Zero-energy scattering off a soft barrier

(a) In three dimensions H = −∇² + V (ħ²/2m = 1), with V = 12 + 12r² for r < 1 and V = 0 beyond. The regular zero-energy solution with ℓ = 0 has the radial part 1 − a/r outside. Enclose a.
(b) As in (a), with V = 12 + 24r² in place of 12 + 12r².

Bounds are rounded outwards (lower ones down, upper ones up). Gaps and percentages come from the rounded numbers as printed.

(a) Write that part as f. Then f + Kf = 1, where K takes each rⁿ in Vf to (n + 3 − rⁿ⁺²)/((n + 2)(n + 3)). K is positive for the product (f, g) = ∫Vfg r²dr, and a = (1, (1 + K)⁻¹1). The Born terms are mₖ = (1, Kᵏ1).

m₀ = (1, 1) = 4 + 12/5 = 32/5. As K ≥ 0, a ≤ 32/5 = 6.4.

K1 = 9 − 2r² − 3r⁴/5, so m₁ = (1, K1) = 36 + 84/5 − 156/35 − 4/5 = 1664/35. Schwinger's a ≥ 2(1, g) − (g, (1 + K)g) with constant g gives a ≥ m₀²/(m₀ + m₁) = (32/5)²/(1888/35) = 224/295 > 0.759.

m₂ = (K1, K1) = 324 + 108 − 2568/35 − 88/15 + 828/275 + 108/325 = 26734592/75075. The same step on m₀ − a = (1, K(1 + K)⁻¹1) gives a ≤ m₀ − m₁²/(m₁ + m₂) = 32/5 − (1664/35)²/(30303872/75075) < 0.801.

So 0.759 ≤ a ≤ 0.801, a gap of 5.4% of a itself. Numerically (uncertified) a ≈ 0.7850. On the same scale the lower bound misses it by 3.3%, and the upper bounds 6.400 and 0.801 by 715% and 2.0%. The partial sums of the Born series Σ(−1)ᵏmₖ are 6.40, −41.1 and 315, and it diverges, since its terms have begun to grow.

(b) m₀ = (1, 1) = 4 + 24/5 = 44/5. As K ≥ 0, a ≤ 44/5 = 8.8.

K1 = 12 − 2r² − 6r⁴/5, so m₁ = (1, K1) = 48 + 264/5 − 312/35 − 16/5 = 3104/35. Schwinger's a ≥ 2(1, g) − (g, (1 + K)g) with constant g gives a ≥ m₀²/(m₀ + m₁) = (44/5)²/(3412/35) = 3388/4265 > 0.794.

m₂ = (K1, K1) = 576 + 576 − 7248/35 − 896/15 + 3312/275 + 864/325 = 13511744/15015. The same step on m₀ − a = (1, K(1 + K)⁻¹1) gives a ≤ m₀ − m₁²/(m₁ + m₂) = 44/5 − (3104/35)²/(424096/429) < 0.844.

So 0.794 ≤ a ≤ 0.844, a gap of 6.1% of a itself. Numerically (uncertified) a ≈ 0.8230. On the same scale the lower bound misses it by 3.5%, and the upper bounds 8.800 and 0.844 by 969% and 2.6%. The partial sums of the Born series Σ(−1)ᵏmₖ are 8.80, −79.9 and 820, and it diverges, since its terms have begun to grow.